One electron in H₅⁴⁺, with neighbouring nuclei 0.5 bohr apart

Nuclei of charges 1, 1, 1, 1 and 1 are fixed at the apex and then round the base of a square pyramid with all edges 0.5 bohr. In atomic units and in the continuum, an electron has h = −∇²/2 − Σ Zₖ/rₖ. Bound its lowest level E.

Final and intermediate bounds are rounded outwards (lower ones down, upper ones up), with their coefficients and those of P rounded in the safe direction and distances between nuclei down. Gaps come from the printed bounds.

1. The united atom. With kinetic shares 1/5, 1/5, 1/5, 1/5, 1/5, h is an average of atoms of charge 5, so E ≥ −5²/2 = −12.5.

2. One function on each nucleus. With K = (κ² − ∇²)/2, each 1/rₖ is K/κ on e^(−κrₖ) and at most K/(2κ) on its K-orthogonal complement (Coulomb Sturmians). In K's inner product their normalized overlap is S = (1 + κd)e^(−κd) at distance d. So h's nth level is at least −κ²/2 if Σ Zₖ + λₙ ≤ 2κ, where λₙ is the nth largest eigenvalue of SₖₗZₗ.
At κ = 3.80, S is at most 0.4338 (d = 0.5) and 0.2511 (d = 0.5√2), and λ₁ is at most the largest row sum with the weights 1, 0.92, 0.92, 0.92, 0.92:
nucleus 1: 1 + 3.68·0.4338 ≤ 2.597
nuclei 2, 3, 4 and 5: 1 + (2.84·0.4338 + 0.92·0.2511)/0.92 ≤ 2.591
As 5 + 2.597 ≤ 2·3.80, E ≥ −3.80²/2 = −7.22.

3. Sharing between pairs of nuclei. Take a charge 1/4 from each end of 1–2, 1–3, 1–4, 1–5 and a charge 3/4 from each end of 2–4, 3–5, and share the kinetic energy in proportion to charge. That makes h an average of diatomics h′ with charges 5/2 and 5/2. Rounding a length down only lowers the lowest level of h′ (Lieb and Simon). Let R be a diatomic's length, and r₁ and r₂ the distances to its ends. Put ξ = (r₁ + r₂)/R, η = (r₂ − r₁)/R, x = η² and ψ = (ξ + c)^σ·e^(−pξ)P(x), with σ = 5R/(2p) − 1. Then h′ψ/ψ + 2p²/R² = (GP/P − f)/(2r₁r₂), where y = 1/(ξ + c),
f = σ[2pc + σ + 1 − 2(p(c² − 1) + cσ)y + (σ − 1)(c² − 1)y²] and GP = (1 − x)(p²P − 2P′ − 4xP″) + 4xP′.
By Barta's inequality, P > 0 and GP ≥ P·max f prove that h′ is at least −2p²/R². P comes from the power series, and a polynomial is nonnegative on [0, 1] if its coefficients' running sums are.
R = 0.5, p = 1.03: σ = 2.5/2.06 − 1 ≈ 0.21359, and c = 0.9 gives f ≤ 0.656 + 0.002y + 0.032y² ≤ 0.666 for 0 < y ≤ 1/1.9. P = 1 + 0.19x + 0.01x² has GP − 0.666P = 0.0149 + 0.034131x + 0.002378x² − 0.010609x³, with running sums 0.0149, 0.049031, 0.051409, 0.0408. So h′ ≥ −2·1.03²/0.5² ≥ −8.488.
R = 0.707, p = 1.36: σ = 3.535/2.72 − 1 ≈ 0.29963, and c = 0.9 gives f ≤ 1.123 − 0.006y + 0.040y² ≤ 1.131 for 0 < y ≤ 1/1.9. P = 1 + 0.35x + 0.04x² has GP − 1.131P = 0.0186 + 0.02191x + 0.181384x² − 0.073984x³, with running sums 0.0186, 0.04051, 0.221894, 0.14791. So h′ ≥ −2·1.36²/0.707² ≥ −7.401.
Hence E ≥ −0.4·8.488 − 0.6·7.401 ≥ −7.836.

4. A trial state. Put (3 + 3s + s²)e^(−s) at the centre of charge, with s = 5r. Its kinetic energy is (3/22)·5², and its potential is 5·v(s), with v = 1/s − (1/s + 148/99 + 98s/99 + 4s²/11 + 2s³/27 + 2s⁴/297)e^(−2s).
Charge 1 at distance 0.5√0.32: s ≤ 1.4143 and v ≥ 0.43724.
Charge 4 at distance 0.5√0.52: s ≤ 1.8028 and v ≥ 0.40467.
So E ≤ (3/22)·5² − 5·(0.43724 + 4·0.40467) ≤ −6.870.

Result: −7.22 ≤ E ≤ −6.870. Relative to the trial state's total binding, 6.870, the gaps are 82.0% (united atom), 5.1% (Sturmians) and 14.1% (pairs of nuclei). A Gaussian basis gives −6.931 (uncertified), 0.289 above the lower bound and 0.061 below the upper. The nuclei repel by 8/0.5 + 2/(0.5√2) ≥ 18.828, so the total is at least 11.608, above the −1/2 of separated nuclei.

Second case. Nuclei of charges 1, 1, 1, 1 and 1 are fixed at the apex and then round the base of a square pyramid with all edges 0.8 bohr.

1. The united atom. As in the last case.

2. One function on each nucleus.
At κ = 3.43, S is at most 0.2408 (d = 0.8) and 0.1008 (d = 0.8√2), and λ₁ is at most the largest row sum with the weights 1, 0.89, 0.89, 0.89, 0.89:
nucleus 1: 1 + 3.56·0.2408 ≤ 1.858
nuclei 2, 3, 4 and 5: 1 + (2.78·0.2408 + 0.89·0.1008)/0.89 ≤ 1.853
As 5 + 1.858 ≤ 2·3.43, E ≥ −3.43²/2 ≥ −5.883.

3. Sharing between pairs of nuclei. Take a charge 1/4 from each end of 1–2, 1–3, 1–4, 1–5 and a charge 3/4 from each end of 2–4, 3–5, and share the kinetic energy in proportion to charge. That makes h an average of diatomics h′ with charges 5/2 and 5/2. Rounding a length down only lowers the lowest level of h′ (Lieb and Simon).
R = 0.8, p = 1.49: σ = 4/2.98 − 1 ≈ 0.34228, and c = 0.9 gives f ≤ 1.378 − 0.017y + 0.043y² ≤ 1.381 for 0 < y ≤ 1/1.9. P = 1 + 0.41x + 0.05x² has GP − 1.381P = 0.0191 − 0.016069x + 0.131714x² − 0.111005x³, with running sums 0.0191, 0.003031, 0.134745, 0.02374. So h′ ≥ −2·1.49²/0.8² ≥ −6.938.
R = 1.13, p = 1.95: σ = 5.65/3.9 − 1 ≈ 0.44872, and c = 0.9 gives f ≤ 2.226 − 0.029y + 0.048y² ≤ 2.226 for 0 < y ≤ 1/1.9. P = 1 + 0.78x + 0.17x² has GP − 2.226P = 0.0165 + 0.06717x + 0.702055x² − 0.646425x³, with running sums 0.0165, 0.08367, 0.785725, 0.1393. So h′ ≥ −2·1.95²/1.13² ≥ −5.956.
Hence E ≥ −0.4·6.938 − 0.6·5.956 ≥ −6.349.

4. A trial state. Put (3 + 3s + s²)e^(−s) at the centre of charge, with s = 3.8r. Its kinetic energy is (3/22)·3.8², and its potential is 3.8·v(s), with v = 1/s − (1/s + 148/99 + 98s/99 + 4s²/11 + 2s³/27 + 2s⁴/297)e^(−2s).
Charge 1 at distance 0.8√0.32: s ≤ 1.7197 and v ≥ 0.41177.
Charge 4 at distance 0.8√0.52: s ≤ 2.1922 and v ≥ 0.37130.
So E ≤ (3/22)·3.8² − 3.8·(0.41177 + 4·0.37130) ≤ −5.239.

Result: −5.883 ≤ E ≤ −5.239. Relative to the trial state's total binding, 5.239, the gaps are 139% (united atom), 12.3% (Sturmians) and 21.2% (pairs of nuclei). A Gaussian basis gives −5.320 (uncertified). The nuclei repel by 8/0.8 + 2/(0.8√2) ≥ 11.767, so the total is at least 5.884, above the −1/2 of separated nuclei.

Third case. Nuclei of charges 1, 1, 1, 1 and 1 are fixed at the apex and then round the base of a square pyramid with all edges 1.2 bohr.

1. The united atom. As in the last case.

2. One function on each nucleus.
At κ = 3.19, S is at most 0.1051 (d = 1.2) and 0.0286 (d = 1.2√2), and λ₁ is at most the largest row sum with the weights 1, 0.86, 0.86, 0.86, 0.86:
nucleus 1: 1 + 3.44·0.1051 ≤ 1.362
nuclei 2, 3, 4 and 5: 1 + (2.72·0.1051 + 0.86·0.0286)/0.86 ≤ 1.362
As 5 + 1.362 ≤ 2·3.19, E ≥ −3.19²/2 ≥ −5.089.

3. Sharing between pairs of nuclei. Take a charge 1/4 from each end of 1–2, 1–3, 1–4, 1–5 and a charge 3/4 from each end of 2–4, 3–5, and share the kinetic energy in proportion to charge. That makes h an average of diatomics h′ with charges 5/2 and 5/2. Rounding a length down only lowers the lowest level of h′ (Lieb and Simon).
R = 1.2, p = 2.04: σ = 6/4.08 − 1 ≈ 0.47059, and c = 0.9 gives f ≤ 2.421 − 0.033y + 0.048y² ≤ 2.421 for 0 < y ≤ 1/1.9. P = 1 + 0.87x + 0.21x² has GP − 2.421P = 0.0006 + 0.052722x + 0.944934x² − 0.873936x³, with running sums 0.0006, 0.053322, 0.998256, 0.12432. So h′ ≥ −2·2.04²/1.2² ≥ −5.78.
R = 1.69, p = 2.64: σ = 8.45/5.28 − 1 ≈ 0.60038, and c = 0.897 gives f ≤ 3.805 − 0.027y + 0.047y² ≤ 3.805 for 0 < y ≤ 1/1.897. P = 1 + 1.58x + 0.62x² + 0.11x³ has GP − 3.805P = 0.0046 + 0.070468x + 0.050084x² + 0.646954x³ − 0.766656x⁴, with running sums 0.0046, 0.075068, 0.125152, 0.772106, 0.00545. So h′ ≥ −2·2.64²/1.69² ≥ −4.881.
Hence E ≥ −0.4·5.78 − 0.6·4.881 ≥ −5.241.

4. A trial state. Put (3 + 3s + s²)e^(−s) at the centre of charge, with s = 2.9r. Its kinetic energy is (3/22)·2.9², and its potential is 2.9·v(s), with v = 1/s − (1/s + 148/99 + 98s/99 + 4s²/11 + 2s³/27 + 2s⁴/297)e^(−2s).
Charge 1 at distance 1.2√0.32: s ≤ 1.9686 and v ≥ 0.39042.
Charge 4 at distance 1.2√0.52: s ≤ 2.5095 and v ≥ 0.34490.
So E ≤ (3/22)·2.9² − 2.9·(0.39042 + 4·0.34490) ≤ −3.986.

Result: −5.089 ≤ E ≤ −3.986. Relative to the trial state's total binding, 3.986, the gaps are 214% (united atom), 27.7% (Sturmians) and 31.5% (pairs of nuclei). A Gaussian basis gives −4.081 (uncertified). The nuclei repel by 8/1.2 + 2/(1.2√2) ≥ 7.845, so the total is at least 2.756, above the −1/2 of separated nuclei.